Ising chain, with J₁, J₂, J₄, K, L and h

An infinite chain has spins σ = ±1. The energy is the sum over i of w = J₁σᵢ₋₁σᵢ + J₂σᵢ₋₂σᵢ + J₄σᵢ₋₄σᵢ + Kσᵢ₋₄σᵢ₋₂σᵢ + Lσᵢ₋₄σᵢ₋₃σᵢ₋₁σᵢ − hσᵢ. Bound the least energy per site, E₀, over all sequences, for (J₁, J₂, J₄, K, L, h) = (1, 2, 1, −3, 1, 2), (3, 1, 2, 1, 2, 5) and (2, −2, 1, 2, 2, 2).

A sequence is a walk v → v′ on 16 states, the last four symbols, and w(x) is the cost of appending x. For any function u, u(v′) − u(v) telescopes, so E₀ ≥ min [w + u(v′) − u(v)] over all steps. Any cycle's mean cost is an upper bound, and the best u reaches the minimum mean cycle.

For (1, 2, 1, −3, 1, 2), no step is cheaper than appending + to −−−−, so E₀ ≥ −1 − 2 − 1 − 3 − 1 − 2 = −10. Howard's policy iteration chooses one step p from each state, at first the cheapest. It keeps the best cycle, reroutes the states that miss it, and solves u(v) = w − (cycle mean) + u(v′) along p. The next round takes the steps of least w + u(v′). The table gives each round's p, after rerouting, and its u.

v | w(+) | w(−) | p₁ | u₁ | p₂ | u₂ | p₃ | u₃
++++ | 0 | 0 | − | 10/3 | − | 10/3 | − | 10/3
+++− | −4 | 4 | + | 0 | + | 0 | + | 0
++−+ | 2 | −2 | − | 2/3 | − | 2/3 | − | 2/3
++−− | −2 | 2 | + | 6 | + | 6 | − | 14/3
+−++ | −2 | 2 | + | 8/3 | + | 8/3 | + | 8/3
+−+− | −2 | 2 | + | −2/3 | + | −2/3 | + | −2/3
+−−+ | 0 | 0 | − | 14/3 | − | 14/3 | − | 14/3
+−−− | 0 | 0 | + | 22/3 | − | −2/3 | − | −2/3
−+++ | 2 | −2 | − | 4/3 | − | 4/3 | − | 4/3
−++− | 2 | −2 | − | 22/3 | + | 6 | + | 6
−+−+ | −8 | 8 | + | −2 | + | −2 | + | −2
−+−− | −8 | 8 | + | 0 | + | 0 | + | 0
−−++ | 4 | −4 | − | 20/3 | − | 16/3 | − | 16/3
−−+− | 0 | 0 | + | 4/3 | + | 4/3 | + | 4/3
−−−+ | −6 | 6 | + | 4 | + | 8/3 | + | 8/3
−−−− | −10 | 10 | + | −8/3 | + | −4 | + | −4

Gaps are relative to the full range of the energy per site, from the minimum to the maximum mean cycle, 40/3.
Round 1: repeating (+−+++−) gives E₀ ≤ −10/3. The worst step, +−−− → −−−−, gives E₀ ≥ −8/3 − 22/3 = −10, a gap of 50%.
Round 2: repeating (+−+++−) gives E₀ ≤ −10/3. The worst step, ++−− → +−−−, gives E₀ ≥ 2 − 2/3 − 6 = −14/3, a gap of 10%.
Round 3: repeating (+−+++−) gives E₀ ≤ −10/3. Take u = u₃. Then no excess Δ = w + u(v′) − u(v) + 10/3 is negative:

v | u | Δ(+) | Δ(−)
++++ | 10/3 | 10/3 | 0
+++− | 0 | 0 | 12
++−+ | 2/3 | 22/3 | 0
++−− | 14/3 | 4/3 | 0
+−++ | 8/3 | 0 | 26/3
+−+− | −2/3 | 0 | 6
+−−+ | 14/3 | 4 | 0
+−−− | −2/3 | 20/3 | 0
−+++ | 4/3 | 22/3 | 0
−++− | 6 | 0 | 0
−+−+ | −2 | 0 | 38/3
−+−− | 0 | 0 | 32/3
−−++ | 16/3 | 10/3 | 0
−−+− | 4/3 | 0 | 2
−−−+ | 8/3 | 0 | 8
−−−− | −4 | 0 | 40/3

Δ vanishes along +−+− → −+−+ → +−++ → −+++ → +++− → ++−+ → +−+−, which repeats (+++−+−), so E₀ = (J₂ + J₄ + 3K − J₁ − L − h)/3 = −10/3. The only other such cycle, (++−−−−), shares no state with it, so there is no residual entropy. Now vary h ≥ 0 alone. As E₀ is concave, certificates at the crossings and limits (not shown) prove the whole table.

a ground state | E₀ | range
(++−−−−) | (h − 12)/3 | 0 ≤ h ≤ 2
(+++−+−) | (−8 − h)/3 | 2 ≤ h ≤ 7
(+) | 2 − h | h ≥ 7

For (3, 1, 2, 1, 2, 5), no step is cheaper than appending + to −−+−, so E₀ ≥ −3 + 1 − 2 − 1 − 2 − 5 = −12.

v | w(+) | w(−) | p₁ | u₁ | p₂ | u₂ | p₃ | u₃
++++ | 4 | −4 | − | 0 | − | 0 | − | 0
+++− | −6 | 6 | + | 4/5 | − | 1/2 | + | 2/5
++−+ | 0 | 0 | + | 18/5 | − | 2 | − | 14/5
++−− | −10 | 10 | + | −46/5 | + | −9 | + | −42/5
+−++ | 0 | 0 | + | 2/5 | + | 1 | + | 6/5
+−+− | −2 | 2 | + | −6/5 | − | −3/2 | − | −4/5
+−−+ | −4 | 4 | + | −12/5 | − | −5/2 | − | −2
+−−− | −6 | 6 | + | −16/5 | + | −7 | + | −32/5
−+++ | −6 | 6 | + | −14/5 | + | −5/2 | + | −12/5
−++− | −8 | 8 | + | −6/5 | + | −5/2 | + | −8/5
−+−+ | −6 | 6 | + | −12/5 | + | −3/2 | + | −6/5
−+−− | −8 | 8 | + | −36/5 | + | −7 | + | −32/5
−−++ | −2 | 2 | + | −8/5 | + | −1 | + | −4/5
−−+− | −12 | 12 | + | −56/5 | + | −10 | + | −48/5
−−−+ | −2 | 2 | + | −2/5 | − | −9/2 | − | −4
−−−− | −12 | 12 | + | −46/5 | + | −13 | + | −62/5

Gaps are relative to the full range, 78/5.
Round 1: repeating (−++++) gives E₀ ≤ −16/5. The worst step, −−−+ → −−+−, gives E₀ ≥ 2 − 56/5 + 2/5 = −44/5, a gap of 36%.
Round 2: repeating (−−+−++++) gives E₀ ≤ −7/2. The worst step, +++− → ++−+, gives E₀ ≥ −6 + 2 − 1/2 = −9/2, a gap of 6.4%.
Round 3: repeating (−+−−+−++++) gives E₀ ≤ −18/5. Take u = u₃. Then no excess Δ = w + u(v′) − u(v) + 18/5 is negative:

v | u | Δ(+) | Δ(−)
++++ | 0 | 38/5 | 0
+++− | 2/5 | 0 | 4/5
++−+ | 14/5 | 2 | 0
++−− | −42/5 | 0 | 78/5
+−++ | 6/5 | 0 | 4/5
+−+− | −4/5 | 6/5 | 0
+−−+ | −2 | 4/5 | 0
+−−− | −32/5 | 0 | 18/5
−+++ | −12/5 | 0 | 62/5
−++− | −8/5 | 0 | 24/5
−+−+ | −6/5 | 0 | 10
−+−− | −32/5 | 0 | 58/5
−−++ | −4/5 | 0 | 24/5
−−+− | −48/5 | 0 | 94/5
−−−+ | −4 | 24/5 | 0
−−−− | −62/5 | 0 | 78/5

Δ vanishes along −−+− → −+−+ → +−++ → −+++ → ++++ → +++− → ++−+ → +−+− → −+−− → +−−+ → −−+−, which repeats (++++−+−−+−), so E₀ = (J₂ + K − J₁ − 3J₄ − 3L − h)/5 = −18/5. No other cycle ties. A cheapest fault, …(++++−+−−+−) ++++−−+− (++++−+−−+−)…, pays 4/5 on +++− → ++−−. Now vary h ≥ 0 alone.

a ground state | E₀ | range
(++−+−−+−) | −7/2 | 0 ≤ h ≤ 9/2
(++++−+−−+−) | (−13 − h)/5 | 9/2 ≤ h ≤ 23/4
(++++−+−) | (−9 − 3h)/7 | 23/4 ≤ h ≤ 19/3
(++++−) | (−1 − 3h)/5 | 19/3 ≤ h ≤ 23
(+) | 9 − h | h ≥ 23

For (2, −2, 1, 2, 2, 2), no step is cheaper than appending + to −−+−, so E₀ ≥ −2 − 2 − 1 − 2 − 2 − 2 = −11.

v | w(+) | w(−) | p₁ | u₁ | p₂ | u₂ | p₃ | u₃ | p₄ | u₄
++++ | 3 | −3 | − | −8 | − | 0 | − | −2 | − | 0
+++− | −5 | 5 | + | −6 | − | 2/3 | + | −2 | + | −2/11
++−+ | 3 | −3 | − | −2 | + | 2 | − | 0 | − | 18/11
++−− | −5 | 5 | + | −20 | + | −20/3 | + | −4 | + | −36/11
+−++ | −1 | 1 | + | −14 | + | −10/3 | + | −4 | + | −18/11
+−+− | −1 | 1 | + | 0 | − | −16/3 | − | 0 | − | 16/11
+−−+ | −1 | 1 | + | −16 | + | −4 | − | −2 | + | −16/11
+−−− | −1 | 1 | + | −14 | + | −10 | + | −6 | + | −54/11
−+++ | −7 | 7 | + | −14 | + | −14/3 | + | −6 | + | −42/11
−++− | −7 | 7 | + | −8 | − | 8/3 | + | −4 | + | −24/11
−+−+ | 1 | −1 | − | 0 | + | 0 | − | 2 | + | 28/11
−+−− | 1 | −1 | − | −14 | − | −26/3 | − | −4 | − | −30/11
−−++ | −3 | 3 | + | −16 | + | −16/3 | + | −6 | + | −40/11
−−+− | −11 | 11 | + | −10 | + | −26/3 | + | −6 | + | −58/11
−−−+ | 5 | −5 | − | −14 | − | −34/3 | − | −8 | − | −78/11
−−−− | −3 | 3 | + | −16 | + | −12 | + | −8 | + | −76/11

Gaps are relative to the full range, 248/33.
Round 1: repeating (+−) gives E₀ ≤ −1. A worst step, +−+− → −+−−, gives E₀ ≥ 1 − 14 = −13, a gap of 160%.
Round 2: repeating (−−++++) gives E₀ ≤ −7/3. The worst step, ++−+ → +−+−, gives E₀ ≥ −3 − 16/3 − 2 = −31/3, a gap of 106%.
Round 3: repeating (−−+−+−) gives E₀ ≤ −3. A worst step, +−−+ → −−++, gives E₀ ≥ −1 − 6 + 2 = −5, a gap of 27%.
Round 4: repeating (−+−−−+−++++) gives E₀ ≤ −35/11. Take u = u₄. Then no excess Δ = w + u(v′) − u(v) + 35/11 is negative:

v | u | Δ(+) | Δ(−)
++++ | 0 | 68/11 | 0
+++− | −2/11 | 0 | 56/11
++−+ | 18/11 | 32/11 | 0
++−− | −36/11 | 0 | 72/11
+−++ | −18/11 | 0 | 40/11
+−+− | 16/11 | 36/11 | 0
+−−+ | −16/11 | 0 | 4/11
+−−− | −54/11 | 0 | 24/11
−+++ | −42/11 | 0 | 152/11
−++− | −24/11 | 0 | 100/11
−+−+ | 28/11 | 0 | 12/11
−+−− | −30/11 | 60/11 | 0
−−++ | −40/11 | 0 | 84/11
−−+− | −58/11 | 0 | 184/11
−−−+ | −78/11 | 128/11 | 0
−−−− | −76/11 | 0 | 68/11

Δ vanishes along −−+− → −+−+ → +−++ → −+++ → ++++ → +++− → ++−+ → +−+− → −+−− → +−−− → −−−+ → −−+−, which repeats (++++−+−−−+−), so E₀ = (3J₂ − J₁ − J₄ − 3K − 9L − h)/11 = −35/11. No other cycle ties. A cheapest fault, …(++++−+−−−+−) +−−−+− (++++−+−−−+−)…, pays 12/11 on −+−+ → +−+−. Now vary h ≥ 0 alone.

a ground state | E₀ | range
(+−+−−−) | (h − 11)/3 | 0 ≤ h ≤ 11/7
(++++−+−−−+−) | (−33 − h)/11 | 11/7 ≤ h ≤ 22/7
(++++−) | (−7 − 3h)/5 | 22/7 ≤ h ≤ 16
(+) | 5 − h | h ≥ 16